A one-dimensional cluster A₃B with contact forces

The real line holds three bosons A of mass 1 and one particle B of mass 9. H = Σpᵢ²/2mᵢ + Σgᵢⱼδ(xᵢ − xⱼ) over six pairs (ħ = 1), where g(AA) = −3 and g(AB) = −1. Is A₃B stable, and where is the bottom E of its spectrum?

Decimal bounds, including those on the margin of stability, are rounded outwards (lower ones down, upper ones up). Percentages come from the printed bounds.

A pair of reduced mass μ has the cusp exp(−κ|x|), with κ = −μg: κ(AA) = 3 × 1/2 = 3/2 and κ(AB) = 1 × 9/10 = 9/10. So A₂ is bound at −½ × 3/2 × 3 = −9/4 and AB is bound at −½ × 9/10 × 1 = −9/20.

Hall–Post: the internal kinetic energy is the sum of the pairs' relative ones with weights (mᵢ + mⱼ)/12, and each weight divides that pair's energy. That gives E ≥ −3 × (9/4)/(1/6) − 3 × (9/20)/(5/6) = −1053/25 = −42.1200.

Barta: E is at least the least Hψ/ψ of any positive ψ. The product ψ of the six cusps cancels every δ, and decays in each gap at the rate a = Σκ of the pairs spanning it. With vᵢ = −∂ᵢ ln ψ/mᵢ, the two orderings up to reflection have
ordering | a | v | Hψ/ψ = −Σ½mv² | probability
AAAB | 39/10, 24/5, 27/10 | −39/10, −9/10, 21/10, 3/10 | −1521/200 − 81/200 − 441/200 − 81/200 = −531/50 | 13/22
AABA | 39/10, 24/5, 39/10 | −39/10, −9/10, 1/10, 39/10 | −1521/200 − 81/200 − 9/200 − 1521/200 = −783/50 | 9/22
The least value, in AABA, proves E ≥ −783/50 = −15.6600. The probabilities go as 1/Πa, and averaging gives E ≤ −279/22 ≤ −12.6818.

The v need not be a gradient. Squaring ∂ᵢ + mᵢvᵢ proves E ≥ −max Σ½mv² whenever the separation speeds of two neighbours, before and after their exchange, add up to at least −2g: 6 for AA and 2 for AB. The optimum rounds to this, with v reversed and negated in mirror images.
ordering | v | Σ½mv²
AAAB | −4.43, −1.43, 1.57, 0.48 | 13.10415
AABA | −3.84, −0.84, 0.16, 3.25 | 13.12205
In AABA, for instance, AA has 2 × 3 = 6, AB has 1 + 1 = 2 with ABAA and BA has 3.09 − 1.09 = 2 with AAAB. Hence E ≥ −13.12205.

For an upper bound, let the rate in a gap depend freely on the two groups that it separates: a = 3.9 for A–A₂B, 3.6 for B–A₃ and 5.1 for A₂–AB.
ordering | probability | v | Σ½mv² | contacts Σga
AAAB | 0.5200 | −3.9, −1.2, 1.5, 0.4 | 10.17 | −11.7 − 15.3 − 3.6 = −30.6
AABA | 0.4800 | −3.9, −1.2, 2/15, 3.9 | 16.01 | −11.7 − 5.1 − 3.9 = −20.7
The unrounded entries give E ≤ −12.8748, and sums of 3, 8 and 24 such functions, with identical particles told apart and then symmetrized, give −12.9461, −12.9960 and −13.0055 (1.3 s).

Against E ≤ −13.0055, relative gaps are 224% for Hall–Post, 20% for Barta and 0.84% for the unrounded v, whose bound is −13.1144 (9 ms). Uncertified, the optimum's multipliers (and the trial state) give probability 0.570 (0.528) to AABA and 0.430 (0.472) to AAAB, while ⟨δ⟩ is 2.21 (2.20) for AA and 2.12 (2.09) for AB.

The same bound on the fragments gives thresholds of −9 for B + A₃, at least −4.0566 for A + A₂B and −27/10 for A₂ + AB. So A₃B is stable, by at least 4.0055 and at most 4.1144, against B + A₃.